Spin-3/2 Ising model on the trellis lattice, with J₁, J₂, J₂′ and D

The infinite trellis lattice has sites (0,0), (0,1), repeated with periods (2,0) and (1,2), with metric R² = x² + 3y². Each site has a doubled spin S = ±1 or ±3, and H = Σ J SᵢSⱼ + Σ D Sᵢ², counting each pair once, with couplings labelled by symmetry class.

class | R² | example | pairs per site
1 | 3 | (0,0) to (0,1) | 1/2
2 | 4 | (1,−1) to (0,0) | 1
2′ | 4 | (0,0) to (2,0) | 1

Bound the ground-state energy per site, E₀, for (J₁, J₂, J₂′, D) = (5, −1, 1, 1), (20, 17, 8, 13), (−3, −1, 1, 1) and (−10, 9, 6, 10).

With spatial averages Q = ⟨S²⟩ and C = ⟨SᵢSⱼ⟩, the energy per site is E = (1/2)J₁C₁ + J₂C₂ + J₂′C₂′ + DQ. An inequality that holds in every state of a small cluster can be averaged over all the cluster's symmetry images. That makes it a linear constraint on these moments in any configuration, periodic or not. Below, a, b, c, … are the values on a cluster's sites, in order, and brackets give the classes of their pairs. Each step adds a constraint that the last optimum violates, and minimizes E again. The steps were picked from a wider search, with the final certificate known.

For (5, −1, 1, 1), E = Q + (5/2)C₁ − C₂ + C₂′. Term by term, E ≥ −79/2 at the moments (Q, C₁, C₂, C₂′) = (1, −9, 9, −9).
On the pair a (0,0), b (0,1) [in class 1], ⟨(a+b)²⟩ = 2Q + 2C₁, so L₁ = Q + C₁ ≥ 0. It was −8 at the last optimum; now linear programming gives E ≥ −63/2 at (9, −9, 9, −9).
On the equilateral triangle a (1,−1), b (0,0), c (2,0) [ab, ac in class 2; bc in 2′], ⟨(2b+2c−a)²⟩ = 9Q − 8C₂ + 8C₂′ ≥ 1, as the sum is odd, so L₂ = −1 + 9Q − 8C₂ + 8C₂′ ≥ 0. It was −64; now E ≥ −47/2 at (9, −9, 9, −1).
On the sites of L₂, −ab − ac + bc ≥ −9 in all 4³ states, so L₃ = 9 − 2C₂ + C₂′ ≥ 0. It was −10; now E ≥ −45/2 at (9, −9, 0, −9).
The certificate is E + 45/2 = L₁ + (1/2)L₃ + (3/2)(9 + C₁) + (1/2)(9 + C₂′), in which no term is negative. From above, a search of periodic cells suggests S = −3 where 2x − y ≡ 0, 3 mod 8; otherwise S = +3 (4-site cell). Per cell SᵢSⱼ sums to −18 over 2, 0 over 4 and −36 over 4 pairs, which matches the optimum, so E₀ = −45/2.
Relative to the ordering energy (a uniformly random configuration’s energy minus this one’s), 5 + 45/2 = 55/2, the gap went 62%, 33%, 3.6%, 0, and dropping one constraint reopens it to 3.2% (L₁) or 3.6% (L₃). For general couplings the multipliers are D on L₁, −J₂/2 on L₃, (J₁ − 2D)/2 on (9 + C₁) and (J₂ + 2J₂′)/2 on (9 + C₂′). Varying J₂′ alone, the proof holds for J₂′ ≥ 1/2. Below 1/2 the structure is beaten by S = −3 where x + y ≡ 0 mod 2; otherwise S = +3 (4-site cell), with moments (9, −9, 9, 9).

For (20, 17, 8, 13), E = 13Q + 10C₁ + 17C₂ + 8C₂′. With L₁ to L₃, E ≥ −222 at (1, −1, −9, −9).
On (0,0), (2,0) [in class 2′], ⟨(a+b)²⟩ = 2Q + 2C₂′, so L₄ = Q + C₂′ ≥ 0. It was −8; now E ≥ −198 at (9, −9, −9, −9).
On the sites of L₂, (a+b+c)² ≥ 1 gives L₅ = −1 + 3Q + 4C₂ + 2C₂′ ≥ 0. It was −28; now E ≥ −86 at (9, −9, −9, 5).
On the sites of L₂, (3a+2b+2c)² ≥ 1 gives L₆ = −1 + 17Q + 24C₂ + 8C₂′ ≥ 0. It was −24; now E ≥ −83 at (9, −9, −6, −1).
On the sites of L₂, ab + ac + bc ≥ −9 in all 4³ states, so L₇ = 9 + 2C₂ + C₂′ ≥ 0. It was −4; now E ≥ −172/3 at (19/3, −19/3, −13/3, −1/3).
On the sites of L₂, 9a² + 3b² + 3c² + 12ab + 12ac + 8bc ≥ −9 in all 4³ states, so L₈ = 9 + 15Q + 24C₂ + 8C₂′ ≥ 0. It was −8/3; now E ≥ −57 at (19/3, −19/3, −4, −1).
On a (−1,−1), b (1,−1), c (3,−1), d (−2,0), e (0,0), f (2,0), g (4,0), add these lines, whose means follow the arrows:
  9(a² + b² + c² + e² + f²) + 3(d² + g²) → 51Q
  18(ae + be + bf + cf) + 12(ad + cg) → 96C₂
  8(de + ef + fg) + 6(ab + bc) → 36C₂′
Over 4⁷ states the least sum is −81, so L₉ = 27 + 17Q + 32C₂ + 12C₂′ ≥ 0. It was −16/3; now E ≥ −169/3 at (19/3, −19/3, −10/3, −7/3).
The certificate is E + 169/3 = 10L₁ + (7/24)L₅ + (71/12)L₇ + (1/8)L₉. Take S = −1 where x + 3y ≡ 0 mod 6; S = +1 for 3; S = −3 for 1, 2; otherwise S = +3 (12-site cell). Per cell SᵢSⱼ sums to −38 over 6, −36 over 12 and −36 over 12 pairs, and the moments are (19/3, −19/3, −3, −3), so −169/3 ≤ E₀ ≤ −56. The gap, (1/8)·(8/3) = 1/3, comes from L₉ = 8/3. The search did not close it.
Relative to the ordering energy, 65 + 56 = 121, the gap went 137%, 117%, 25%, 22%, 1.1%, 0.83%, 0.28%, and dropping one constraint widens it to 25% (L₁), 0.83% (L₅), 20% (L₇) or 0.83% (L₉). The simpler choice of S = −3 where y ≡ 1 mod 2; otherwise S = +3 (2-site cell) has moments (9, −9, −9, 9), so the certificate's nonzero term is L₅ = 8, and it lies (7/24)·8 = 7/3 above the lower bound.

For (−3, −1, 1, 1), E = Q − (3/2)C₁ − C₂ + C₂′. With L₁ to L₉, E ≥ −143/10 at (37/5, 9, 4/5, −37/5).
On the sites of L₁, ⟨(a−b)²⟩ = 2Q − 2C₁, so L₁₀ = Q − C₁ ≥ 0. It was −8/5; now E ≥ −27/2 at (9, 9, 0, −9).
The certificate is E + 27/2 = (1/2)L₃ + (1/2)L₄ + (1/2)L₁₀ + (9 − C₁). Take S = −3 where 2x − y ≡ 0, 7 mod 8; otherwise S = +3 (4-site cell). Per cell SᵢSⱼ sums to 18 over 2, 0 over 4 and −36 over 4 pairs, which matches the optimum, so E₀ = −27/2.
Relative to the ordering energy, 5 + 27/2 = 37/2, the gap went 4.3%, 0, and dropping one constraint reopens it to 5.4% (L₃) or 4.3% (L₁₀). Dropping just L₄ costs nothing. As C₂ = −(1/2)L₃ + (1/2)L₄ − (1/2)L₁₀ + (1/2)(9 − C₁), any configuration within ε of E₀ has −ε ≤ C₂ ≤ ε.

For (−10, 9, 6, 10), E = 10Q − 5C₁ + 9C₂ + 6C₂′. With L₁ to L₁₀, E ≥ −55/3 at (19/3, 19/3, −4/3, −19/3).
On the sites of L₂, (a+2b+2c)² ≥ 1 gives L₁₁ = −1 + 9Q + 8C₂ + 8C₂′ ≥ 0. It was −16/3; now E ≥ −49/3 at (19/3, 19/3, −2, −5).
On a cluster of 6 sites, optimized weights (not listed), checked on all 4⁶ states, give L₁₂ = 117 + 33Q + 64C₂ + 42C₂′ ≥ 0. It was −12; now E ≥ −74/5 at (29/5, 29/5, −9/5, −23/5).
The certificate is E + 74/5 = (17/180)L₅ + 5L₁₀ + (1/18)L₁₁ + (23/180)L₁₂. Take S = −1 where x ≡ 0, 2 mod 10; S = +1 for 5, 7; S = −3 for 3, 6, 9; otherwise S = +3 (20-site cell). Per cell SᵢSⱼ sums to 58 over 10, −36 over 20 and −92 over 20 pairs, which matches the optimum, so E₀ = −74/5.
Relative to the ordering energy, 50 + 74/5 = 324/5, the gap went 5.5%, 2.4%, 0, and dropping one constraint reopens it to 0.23% (L₅), 40% (L₁₀), 0.37% (L₁₁) or 2.4% (L₁₂). The simpler choice of S = −3 where x ≡ 0 mod 3; S = +3 for 1; otherwise S = +1 (6-site cell) has moments (19/3, 19/3, −3, −3), so the certificate's nonzero terms are L₁₁ = 8 and L₁₂ = 8, and it lies (1/18)·8 + (23/180)·8 = 22/15 above the lower bound.

The searches whose results were kept took 2 s.